Second-order bounds on the C3–C4 π bond order in anthranilic acid

Anthranilic acid, C₇H₇NO₂, has the SMILES Nc1ccccc1C(=O)O, whose order numbers its heavy atoms. It is held planar, with these (y, z) in Å: N1 (−2.17, −0.46), C2 (−0.97, 0.18), C3 (−0.93, 1.60), C4 (0.28, 2.28), C5 (1.50, 1.59), C6 (1.48, 0.20), C7 (0.27, −0.52), C8 (0.28, −1.99), O9 (−0.70, −2.72), O10 (1.53, −2.53), H on N1 (−2.18, −1.47), H on N1 (−3.03, 0.06), H on O10 (1.39, −3.49). The other hydrogens lie on the outer bisectors, with C–H = 1.09 Å. Ĥ is the Coulomb Hamiltonian of 8 of its 12 valence π electrons (64 electrons in all are frozen) in 8 orbitals: π₃² π₄² π₅² π₆² of Hartree–Fock (RHF) in 6-31G, and the 4 virtual π combinations closest to the STO-3G space. Its rounded integrals define a finite-basis problem, not the continuum one. Energies are in Eh, with totals counted from E(RHF) = −473.165 Eh. The Fock levels are π₃ −0.484 (49% on O9), π₄ −0.450 (40% on N1), π₅ −0.355 (30% on C7), π₆ −0.294 (28% on C5), π₇ 0.155 (25% on C8), π₈ 0.240 (30% on C2), π₉ 0.295 (32% on C8) and π₁₀ 0.461. Percentages are uncertified weights of orbitals on atoms and, below, of vectors in excitations i → a of the RHF determinant (only the largest are listed).

ψ is the lowest of 1764 ¹A′ states (in Cs), and A is the C3–C4 π bond order, ½(u†v + v†u) summed over spin, for their atomic p_x orbitals u and v. Operators are projected on these states. Atomic orbitals are the valence STO-3G functions, projected on all valence π orbitals, inactive ones included, and Löwdin-orthogonalized. Enclose ⟨A⟩ in ψ with a width quadratic in the error of the trial states φ: Ritz vectors in the Hartree–Fock determinant's Krylov spaces. A sharp floor under the second level may be used. Bounds are rounded outwards. Widths are taken from the printed bounds; other table entries, intermediate steps and diagnostics use unrounded values.

As exceptions, shares of the width and ratios quoted in the text come from the printed numbers. The bound s on the sine of φ's angle to ψ is rounded up.

The one-electron matrix of A has the rounded eigenvalues −0.498, 0 (×6), 0.414, and the frozen electrons add 0.167. Filling the unrounded ones from either end with 4 pairs gives A₋ = −0.83 ≤ A ≤ A₊ = 1. The second ¹A′ level (67% π₆ → π₇), rounded down, is β = 0.166. A verified Cholesky factorization of Ĥ − β plus a rank-one term proves that only ψ lies below it (this step needs the whole matrix, and is not timed below). Let E and a be the means in φ, r = (Ĥ − E)φ, σ = ‖r‖ and f = (A − a)φ. By Temple and Eckart, the sine of φ's angle to ψ is at most s = σ/√(σ² + (β − E)²).

For x ⊥ φ, subtracting [Ĥ, |x⟩⟨φ| − |φ⟩⟨x|] from A leaves ⟨A⟩ unchanged since ψ is an eigenstate (the hypervirial theorem). In φ, the mean becomes a′ = a − 2⟨r, x⟩ and the spread ρ = ‖f − Kx‖, where K is Ĥ − E projected off φ. Splitting ψ along and across φ then puts ⟨A⟩ between a′ ∓ 2sρ + s²(A∓ − a′ ∓ 2σ‖x‖), and solving Kx ≈ f removes the term linear in s.

Krylov 6 has E = −0.0595 and σ = 0.008234, so s = 0.008234/√(0.008234² + 0.2255²) ≈ 0.0365. It has a = 0.68864, ‖f‖ = 0.4014 and ⟨r, f⟩ = −0.000206. On f, K has mean 0.50265 and root mean square 0.57852, so the best multiple is x = (0.50265/0.57852²) f = 1.50 f, with ρ = 0.4014×√(1 − (0.50265/0.57852)²) ≈ 0.199. With x minimizing ρ among m vectors f, Kf, …:
m | ms | ρ | ‖x‖ | a′ | 2sρ | lower | upper
0 | – | 0.401 | 0 | 0.68864 | 0.0293 | 0.657 | 0.719
1 | 6 | 0.199 | 0.603 | 0.68925 | 0.0145 | 0.672 | 0.705
2 | 14 | 0.106 | 0.942 | 0.68953 | 0.00773 | 0.679 | 0.698
4 | 23 | 0.0417 | 1.13 | 0.68957 | 0.00304 | 0.6844 | 0.6931
8 | 34 | 0.00723 | 1.19 | 0.68933 | 0.000528 | 0.6867 | 0.6903
16 | 50 | 9.88×10⁻⁵ | 1.19 | 0.68931 | 7.21×10⁻⁶ | 0.6872 | 0.6898

At m = 16 the bounds are 0.68931 − 7.21×10⁻⁶ − 0.00133×(1.519 + 0.020) and 0.68931 + 7.21×10⁻⁶ + 0.00133×(0.311 + 0.020). The two terms in ρ are then 0.55% of the width, against 95% at m = 0. The last x is 29% π₆ → π₇, 24% π₅ → π₈ and 15% π₆ → π₉, and its largest contributions to a′ − a are −0.0014 (π₆ → π₇), 0.0012 (π₅ → π₇) and 0.00055 (π₆ → π₈).

Diagonalization gives 0.6892871, from which these errors are counted. Each row uses the first m within 15% of its best width, and the last column divides its width by 0.0233, the distance from RHF's 0.7126 to the uncertified true 0.6893 (A₋ or A₊ marks a bound no better than that):
φ | dimension | σ | s | error of a | of the last a′ | width at m = 0 | m used | lower | upper | relative width
RHF | 1 | 0.221 | 0.800 | 0.023 | 0.031 | 1.8 | 0 | A₋ | A₊ | 79
Krylov 2 | 2 | 0.0880 | 0.375 | 0.0061 | 0.0049 | 0.80 | 8 | 0.44 | 0.78 | 15
Krylov 4 | 4 | 0.0255 | 0.113 | −0.00095 | 0.00024 | 0.22 | 16 | 0.669 | 0.695 | 1.1
Krylov 6 | 6 | 0.00823 | 0.0365 | −0.00065 | 2.5×10⁻⁵ | 0.062 | 16 | 0.6872 | 0.6898 | 0.11
Krylov 8 | 8 | 0.00365 | 0.0162 | 2.0×10⁻⁵ | 1.9×10⁻⁶ | 0.028 | 16 | 0.68888 | 0.68938 | 0.021
Krylov 12 | 12 | 0.000401 | 0.00178 | 0.00016 | 3.3×10⁻⁸ | 0.0029 | 16 | 0.6892821 | 0.6892884 | 0.00027

For RHF the commutator gains less than 15%. From Krylov 2 to Krylov 12, s falls 210-fold, the plain width 280-fold and the corrected one 54000-fold. The RHF value, 0.71264015, is first excluded by Krylov 4, and Krylov 12 proves that correlation in this space lowers ⟨A⟩ by 0.0233517 to 0.0233581. Of the uncertified shift, −0.0233, changes of occupation (chiefly π₅ −0.060, π₆ −0.052, π₇ +0.054, π₈ +0.056 and π₉ +0.033) supply −0.0253. The other 0.0020 is off-diagonal, A_pq times the density matrix, with its largest terms from π₅–π₇ (2×0.0546×0.0440 ≈ 0.0048), π₇–π₉ (2×0.116×(−0.0139) ≈ −0.0032) and π₄–π₆ (2×0.0704×0.0167 ≈ 0.0024).